Charge transfer with five strictly correlated electrons on 9 sites of a triangular lattice

A finite lattice model has five electrons, at most one per site. Along two unit vectors at 60°, the sites are A (0,0), B (1,0), C (2,0), D (0,1), E (1,1), F (2,1), G (0,2), H (1,2), J (2,2):

  A B C
   D E F
    G H J

The screened pair energy 200 exp(−r/5)/r is rounded to w = 164, 82, 67, 45, 29 at squared distances r² = 1, 3, 4, 7, 12. For 0 ≤ x ≤ 0.6 the mean occupations are ρ = A 0.1 + x, B 0.4 + x, C 0.6, D 0.8 − x, E 1 − x, F 0.6, G 0.6, H 0.8 − x, J 0.1 + x. A plan is a mixture of configurations (lists of occupied sites) with these means, and V(x) is the least mean repulsion of any plan.

The pair energies are
    B   C   D   E   F   G   H   J
A 164  67 164  82  45  67  45  29
B     164 164 164  82  82  67  45
C          82 164 164  67  82  67
D             164  67 164  82  45
E                 164 164 164  82
F                      82 164 164
G                         164  67
H                             164

Lower bounds. For a potential u on the sites, let c be the least of repulsion minus summed u over the 126 configurations. Averaging over a plan gives V(x) ≥ c + Σ u_i ρ_i(x), a line of slope u_A + u_B + u_J − u_D − u_E − u_H. Each u below is optimal at the stated x, and a configuration that attains c is in brackets.
1. At x = 0, u = (0, 216, 231, 231, 425, 246, 246, 261, 30) has c = 1066 − 1163 = −97 (ACEGH) and Σuρ = 1341.8 − 671x, so V ≥ 1244.8 − 671x.
2. At x = 0.6, u = (22, 232, 148, 120, 269, 156, 75, 120, 0) has c = 819 − 477 = 342 (ABCGJ) and Σuρ = 783.4 − 255x, so V ≥ 1125.4 − 255x.
3. Lines 1 and 2 cross at x ≈ 0.29, where u = (30, 240, 210, 216, 374, 210, 210, 210, 0) has c = 1096 − 1064 = 32 (ABEFG) and Σuρ = 1191.8 − 530x, so V ≥ 1223.8 − 530x.
4. Lines 1 and 3 cross at x ≈ 0.15, where u = (0, 216, 216, 216, 380, 216, 216, 216, 0) has c = 1066 − 1028 = 38 (ACEFG) and Σuρ = 1200.8 − 596x, so V ≥ 1238.8 − 596x.
5. Lines 2 and 3 cross at x ≈ 0.36, where u = (0, 210, 126, 156, 290, 156, 126, 156, 0) has c = 1096 − 782 = 314 (ABEFG) and Σuρ = 868.4 − 392x, so V ≥ 1182.4 − 392x.
6. Lines 1 and 4 cross at x = 0.08, where u = (0, 216, 231, 216, 410, 246, 231, 246, 30) has c = 1066 − 1118 = −52 (ACEFG) and Σuρ = 1293.8 − 626x, so V ≥ 1241.8 − 626x.
7. Lines 3 and 4 cross at x ≈ 0.23, where u = (6, 216, 210, 216, 374, 210, 210, 210, 0) has c = 1066 − 1010 = 56 (ACEFG) and Σuρ = 1179.8 − 578x, so V ≥ 1235.8 − 578x.
8. Lines 2 and 5 cross at x ≈ 0.42, where u = (0, 210, 126, 120, 269, 156, 75, 120, 0) has c = 1096 − 710 = 386 (ABEFG) and Σuρ = 759.2 − 299x, so V ≥ 1145.2 − 299x.
9. Lines 4 and 7 cross at x ≈ 0.17, where u = (0, 210, 210, 210, 374, 216, 210, 216, 6) has c = 1066 − 1010 = 56 (ACEFG) and Σuρ = 1181 − 584x, so V ≥ 1237 − 584x.

Upper bounds. At both ends, and wherever the highest line changes, a plan attains it:
x = 0: 0.3 BDEFH + 0.2 CDEGH + 0.1 ACEGH + 0.1 BEFGH + 0.1 CDEFG + 0.1 CDEFH + 0.1 CDEGJ costs 0.3·1282 + 0.2·1297 + 0.1·1066 + 0.1·1297 + 0.1·1282 + 0.1·1297 + 0.1·1066 = 1244.8.
Lines 1 and 6, x = 3/45 = 1/15: 11/30 BDEFH + 1/6 ACEGH + 1/6 CDEGJ + 0.1 CDEFG + 1/15 BCEGH + 1/15 CDFGH + 1/30 BEFGH + 1/30 CDEFH costs (11/30)·1282 + (1/6)·1066 + (1/6)·1066 + 0.1·1282 + (1/15)·1282 + (1/15)·1118 + (1/30)·1297 + (1/30)·1297 = 18001/15.
Lines 6 and 4, x = 3/30 = 0.1: 0.4 BDEFH + 0.2 ACEGH + 0.2 CDEGJ + 0.1 BCFGH + 0.1 CDEFG costs 0.4·1282 + 0.2·1066 + 0.2·1066 + 0.1·1118 + 0.1·1282 = 1179.2.
Lines 4 and 9, x = 1.8/12 = 0.15: 0.35 BDEFH + 0.2 CDEGJ + 0.15 ACEGH + 0.1 ACEFG + 0.05 BCDFH + 0.05 BCEGJ + 0.05 BCFGH + 0.05 BDFGH costs 0.35·1282 + 0.2·1066 + 0.15·1066 + 0.1·1066 + 0.05·1118 + 0.05·1066 + 0.05·1118 + 0.05·1118 = 1149.4.
Lines 9 and 7, x = 1.2/6 = 0.2: 0.3 BDEFH + 0.1 ACEFG + 0.1 ACEGH + 0.1 ACEGJ + 0.1 BCDFH + 0.1 BCEGJ + 0.1 BDFGH + 0.1 CDEGJ costs 0.3·1282 + 0.1·1066 + 0.1·1066 + 0.1·856 + 0.1·1118 + 0.1·1066 + 0.1·1118 + 0.1·1066 = 1120.2.
Lines 7 and 3, x = 12/48 = 0.25: 0.3 BDEFH + 0.25 ACEGJ + 0.1 BCDFH + 0.1 BCEGJ + 0.1 BDFGH + 0.05 ACEFG + 0.05 ACEGH + 0.05 BCDFG costs 0.3·1282 + 0.25·856 + 0.1·1118 + 0.1·1066 + 0.1·1118 + 0.05·1066 + 0.05·1066 + 0.05·1118 = 1091.3.
Lines 3 and 5, x = 41.4/138 = 0.3: 0.3 ACEGJ + 0.2 BCDFH + 0.2 BDEFH + 0.1 ABEFG + 0.1 BCEGJ + 0.1 BDFGH costs 0.3·856 + 0.2·1118 + 0.2·1282 + 0.1·1096 + 0.1·1066 + 0.1·1118 = 1064.8.
Lines 5 and 8, x = 37.2/93 = 0.4: 0.3 ABEFG + 0.2 ACEGJ + 0.2 BCDFH + 0.2 BCDHJ + 0.1 BEFGJ costs 0.3·1096 + 0.2·856 + 0.2·1118 + 0.2·962 + 0.1·1096 = 1025.6.
Lines 8 and 2, x = 19.8/44 = 0.45: 0.25 ABEFG + 0.2 BCDFH + 0.15 ACEGJ + 0.15 BCDHJ + 0.1 ABFGJ + 0.1 BCEGJ + 0.05 ABEFJ costs 0.25·1096 + 0.2·1118 + 0.15·856 + 0.15·962 + 0.1·827 + 0.1·1066 + 0.05·1021 = 1010.65.
x = 0.6: 0.3 ABCGJ + 0.2 ABEFJ + 0.2 BCDFH + 0.1 ABEFG + 0.1 ABFGJ + 0.1 BCEGJ costs 0.3·819 + 0.2·1021 + 0.2·1118 + 0.1·1096 + 0.1·827 + 0.1·1066 = 972.4.
Mixing neighbouring plans attains it in between, so V is exact throughout. Its greatest sag below its end-to-end chord is 43.8, and relative to that the largest gap was 44% with 2 lines, 18% with 3 or 4, 3.4% with 5 to 7 and 0.46% with 8.

At a kink two potentials are optimal, so their difference stops a combination of counts n from fluctuating:
x | slope | in every optimal plan
1/15 | −671 → −626 | n(DEGH) = 3
0.1 | −626 → −596 | 2n(ABD) + n(CG) = 4
0.15 | −596 → −584 | 2n(J) + n(AFH) = 2
0.2 | −584 → −578 | 2n(ABD) + n(CEG) = 5
0.25 | −578 → −530 | n(AB) = 1
0.3 | −530 → −392 | 14n(J) + 9n(AB) + 5n(FH) + 4n(D) = 23, and also n(FJ) = 1
0.4 | −392 → −299 | 17n(G) + 12n(DH) + 7n(E) = 24, and also n(DE) = 1
0.45 | −299 → −255 | n(ABC) = 2
For any bias b between −530 and −392, V(x) − bx is least at x = 0.3.